Pairing of 24 active spin-½ fermions in an evenly spaced ladder of 6-fold levels: quasi-spin bounds

The model keeps five levels at ε = 0, 1, 2, 3, 4 (in model units), with room for Ω = 3, 3, 3, 3, 3 time-reversed pairs. All 24 spin-½ fermions are paired (seniority 0). With p_j pairs in level j, and S₊ = Σ S_j₊ creating a pair in any state,
H = 2 p₂ + 4 p₃ + 6 p₄ + 8 p₅ − G S₊S₋, G = 1.5.
Bound the lowest energy E in this sector.

Bounds are rounded outwards (lower ones down, upper ones up), and the terms that go into them to the safe side. Gaps come from the printed numbers, unless stated otherwise.

The levels are quasi-spins 3/2, 3/2, 3/2, 3/2, 3/2, with S_j₊S_j₋ = p_j(Ω_j − p_j + 1). The Fermi sea p = (3, 3, 3, 3, 0) gives E ≤ 36 − 1.5·(3·1 + 3·1 + 3·1 + 3·1) = 18. The total quasi-spin is ≤ 15/2, so its Casimir gives S₊S₋ ≤ 12·4 = 48 and E ≥ 36 − 1.5·48 = −36. The state φ that attains 48 fills each level to 4/5, and has energy (4/5)·60 − 72 ≤ −24.0.

Pair vibrations (RPA). Close the lowest four levels, with twelve pairs and energy 36. Let b = S_j₋/√Ω_j above and S_j₊/√Ω_j below. Then b†b is at most the number of excitations and [b, b†] ≤ 1, so Bogoliubov's sum of squares for true bosons, if stable, still bounds H from below. Give the bosons the coupling 0.12, and bound the other 1.38 of G by the Casimir. The modes solve
3/z + 3/(z − 2) + 3/(z − 4) + 3/(z − 6) + 3/(8 − z) = 1/0.12.
At z = 6.82 the left side is at most 0.440 + 0.623 + 1.064 + 3.659 + 2.543 < 1/0.12, so this chemical potential is stable, and the roots below that are ≤ 0.28, 2.33, 4.41 and 6.82. Their shifts from the closed levels give the zero-point energy, so E ≥ 36 − (0.28 − 0) − (2.33 − 2) − (4.41 − 4) − (6.82 − 6) − 1.38·48 ≥ −32.1.

Schur complement. The state φ draws 12 of 15 places without replacement, so its energy variance is (12·3/14)·[360/15 − (60/15)²] ≤ 20.572. Orthogonal to φ the quasi-spin is ≤ 13/2, so S₊S₋ ≤ 11·3 and H ≥ 36 − 1.5·33 = −13.5. The lower root of (−24 − E)(−13.5 − E) = 20.572 gives E ≥ −25.69.

Two-level pieces. Write H as a sum of four pieces, each with one step of the spectrum and a share of G, so that E is at least the sum of their minima. With q pairs above level k, a piece is tridiagonal in q, for two quasi-spins that Perron–Frobenius makes maximal.
k | piece | quasi-spins | q | lowest ≥
1 | 2 q − 0.285 S₊S₋ | 3/2, 6 | 9 to 12 | 5.204
2 | 2 q − 0.39 S₊S₋ | 3, 9/2 | 6 to 9 | −4.718
3 | 2 q − 0.435 S₊S₋ | 9/2, 3 | 3 to 6 | −11.671
4 | 2 q − 0.39 S₊S₋ | 6, 3/2 | 0 to 3 | −14.242
Piece 1 has diagonal (6.885, 10.31, 14.875, 20.58) and off-diagonal −0.285·(√90, √88, 6). Shifted by −5.204, its pivots are 1.68, 0.757, 0.232, 2.8 > 0.
Piece 2 has diagonal (0.3, 1.91, 5.08, 9.81) and off-diagonal −0.39·(√126, √160, √108). Shifted by 4.718, its pivots are 5.02, 2.81, 1.13, 0.041 > 0.
Piece 3 has diagonal (−3.135, −4.18, −3.485, −1.05) and off-diagonal −0.435·(√108, √160, √126). Shifted by 11.671, its pivots are 8.54, 5.10, 2.25, 0.0050 > 0.
Summing all four, E ≥ −25.43.

Barta. No off-diagonal element of H is positive, so E is at least the least local energy Hψ/ψ of any ψ > 0. With the amplitude Π x_j^p_j on each placement of the 12 pairs, Hψ/ψ = Σ 2ε_j p_j − G[12 + (Σ p_j/x_j)(Σ (Ω_j − p_j) x_j)]. For x = 1, 0.9255, 0.851, 0.7766, 0.7021, the five lowest of the 35 fillings p and the highest are
(3, 3, 3, 0, 3): 42 − 1.5·(12 + 14.0397·2.3298) ≥ −25.065
(3, 3, 3, 3, 0): 36 − 1.5·(12 + 13.6298·2.1063) ≥ −25.063
(0, 3, 3, 3, 3): 60 − 1.5·(12 + 14.90265·3) ≥ −25.062
(3, 0, 3, 3, 3): 54 − 1.5·(12 + 14.6612·2.7765) ≥ −25.061
(3, 3, 0, 3, 3): 48 − 1.5·(12 + 14.3774·2.553) ≥ −25.059
(1, 3, 3, 3, 2): 52 − 1.5·(12 + 14.47835·2.7021) ≥ −24.683
So E ≥ −25.065.

The projected BCS state (S₁₊ + 0.92 S₂₊ + 0.85 S₃₊ + 0.77 S₄₊ + 0.7 S₅₊)¹²|0⟩/12! has a squared norm of about 7.81, the t¹² coefficient of (1 + t)³ (1 + 0.8464 t)³ (1 + 0.7225 t)³ (1 + 0.5929 t)³ (1 + 0.49 t)³. It has ⟨p⟩ ≈ 2.57, 2.50, 2.42, 2.32, 2.20 and, from unrounded values, Σ 2ε_j⟨p_j⟩ ≤ 46.1768 and ⟨S₊S₋⟩ ≥ 47.39128, so E ≤ 46.1768 − 1.5·47.39128 ≤ −24.910. Barta's least and greatest local energies Hψ/ψ for a converged ψ > 0 (35 components, 10 ms) give −24.911 ≤ E ≤ −24.910, with ⟨p⟩ ≈ 2.57, 2.50, 2.42, 2.32, 2.20. That upper bound is a gain of 42.91 on the sea, which this projected state matches to these digits.

The column G = 1.5 gives the gap from each lower bound above to −24.910, as a share of that gain. The other two use their own gains, and retuned, unrounded bounds.
method | G = 0.375 | G = 1.5 | G = 6 | time
Casimir | 173% | 26% | 5.8% | <1 ms
bosons | 56% | 17% | 3.8% | 0.1 s
Schur | 107% | 1.8% | 0.017% | <1 ms
two-level pieces | 25% | 1.2% | 0.065% | 50 ms
Barta | 10% | 0.36% | 0.019% | 20 ms